The spatial extent of 1,3-azaborine from density matrices under an energy cap

1,3-Azaborine, C₄H₆BN, is the planar ring NH–CH–BH–CH–CH–CH, numbered 1 to 6 in that order. The ring atoms lie on a circle in the yz plane, with z pointing from its centre to N1 and numbers increasing from +z towards +y, and outside bonds are radial. It has N1–C2 = 1.35, C2–B3 = 1.51, B3–C4 = 1.52, C4–C5 = 1.40, C5–C6 = 1.40, C6–N1 = 1.35, N–H = 1.01, C–H = 1.09 and B–H = 1.19 Å. Ĥ is the Coulomb Hamiltonian of 6 π electrons (36 more are frozen) in 6 orbitals: π₁² π₂² π₃² of Hartree–Fock (RHF) in cc-pVDZ, and the 3 virtual π combinations closest to the STO-3G space. Its rounded integrals define a finite-basis problem, not the continuum one. Energies are in mEh, with totals counted from E(RHF) = −234.091 Eh. The Fock levels are π₁ −574 (58% on N1), π₂ −376 (45% on C5), π₃ −274 (30% on C2), π₄ 186 (28% each on C2 and C4), π₅ 270 (34% on C5) and π₆ 463 (37% on B3). Percentages are uncertified weights of orbitals on atoms and, below, of vectors in excitations i → a of the RHF determinant (only the largest are listed).

ψ is the lowest of 175 ¹A′ states (in Cs), and A is the spatial extent, Σr² over the 6 active electrons, about the centre of nuclear charge (in a₀²). Operators are projected on these states. Enclose ⟨A⟩ in ψ by semidefinite programs over the 372 elements of the one- and two-electron density matrices, given the electron number N, the spin S and an upper bound U on the energy. Bounds are rounded outwards. Widths are taken from the printed bounds; other table entries, intermediate steps and diagnostics use unrounded values.

The one-electron matrix of A has the rounded eigenvalues 8.8, 9.28, 10.08, 10.86, 11.32, 12.59. Filling the unrounded ones from either end with 3 pairs gives A₋ = 56.3 ≤ A ≤ A₊ = 69.6. Shell by shell, RHF gives 2×9.126 (π₁) + 2×10.859 (π₂) + 2×12.015 (π₃) ≈ 64.00. Every state has ⟨O†O⟩ ≥ 0 for O ~ aa (D), a†a† (Q) and a†a (G), and ⟨O†O + OO†⟩ ≥ 0 for aaa (T1) and a†aa (T2). For O ~ a†a that keep its spin and spatial symmetry, the eigenstate ψ also obeys 15 Brillouin equations ⟨[Ĥ, O]⟩ = 0 (B) and, being the lowest, stability, ⟨[O†, [Ĥ, O]]⟩ ≥ 0 (St). So ⟨A⟩ lies between the extremes of A over all density matrices that pass these tests and have ⟨Ĥ⟩ ≤ U; no gap is needed. With U = −58.05, from full CI, verified dual solutions give these intervals, whose widths are in units of 0.150, the distance from RHF's 64.001 to the uncertified true 63.851:
conditions | largest block | seconds | energy ≥ | ⟨A⟩ | width
D and occupations ≤ 2 | 21 | 0.37 | −1173 | [56.9, 67.4] | 70
DQ | 21 | 0.53 | −175 | [61.4, 64.9] | 23
DQG | 36 | 1.2 | −66.7 | [63.40, 64.26] | 5.7
DQG + B | 36 | 1.1 | −66.7 | [63.54, 64.07] | 3.5
DQG + T1 + T2 | 216 | 23 | −58.29 | [63.77, 63.93] | 1.1
DQG + T1 + T2 + B | 216 | 22 | −58.29 | [63.805, 63.892] | 0.58

B removes 38% of the DQG width. It cannot raise the energy bound, since the relaxed set is closed under orbital rotations. T1 and T2 take the distance from that bound to U from 8.65 to 0.24, for which a square-root law predicts a width of 0.86×√(0.24/8.65) ≈ 0.14; it is 0.16. Keeping occupations between 0 and 2, DQG + B gives [63.33, 64.10] without D, [63.29, 64.09] without Q and [61.5, 64.5] without G.

On states of this N and S, with the squares O†O sorted by O's spin, the DQG certificates read, with rounded multipliers, A − 63.40 ⪰ 0.0290(U − Ĥ) + squares, whose mean in ψ includes 41% from singlet G, 19% from singlet D and 18% from triplet G; and 64.26 − A ⪰ 0.0210(U − Ĥ) + squares, whose mean in ψ includes 49% from singlet G, 30% from triplet G and 9.7% from singlet D. DQG's extreme one-electron density matrices (uncertified) differ most in:
element | of A | at the minimum | in ψ | at the maximum
π₃–π₅ | 0.72 | −0.101 | −0.001 | 0.114
π₂–π₄ | 0.59 | −0.057 | 0.013 | 0.097
π₃–π₆ | 0.33 | −0.057 | −0.004 | 0.057
π₃ | 12.02 | 1.857 | 1.928 | 1.937
The minimum has |⟨[Ĥ, O]⟩| = 98 for the rotation of π₃ into π₅, and a violated doublet T2 condition, led by a†(π₃) a(π₂) a(π₅). The maximum has |⟨[Ĥ, O]⟩| = 110 for the rotation of π₃ into π₅, and a violated doublet T2 condition, led by a†(π₅) a(π₅) a(π₃).

Looser caps give these intervals, beside the extremes over genuine states under the same cap:
cap U | all ¹A′ states (uncertified) | DQG | DQG + B | DQG + B + St
none | – | [56.3, 69.6] | [57.2, 67.9] | [59.6, 65.6]
0 (RHF) | [62.5, 64.8] | [62.3, 64.9] | [62.6, 64.3] | [62.6, 64.3]
−55.9 (CISD) | [63.63, 64.06] | [63.34, 64.30] | [63.49, 64.09] | [63.49, 64.09]
−58.05 (full CI) | [63.839, 63.863] | [63.40, 64.26] | [63.54, 64.07] | [63.54, 64.07]

Under the RHF cap, DQG + B gives a narrower interval than perfect knowledge of which density matrices belong to states would. With no cap, B and St leave 45% of DQG's interval, and B alone 80%. The RHF value, 64.0005, is first excluded by DQG + T1 + T2, and DQG + T1 + T2 + B proves that correlation in this space lowers ⟨A⟩ by 0.108 to 0.196 a₀².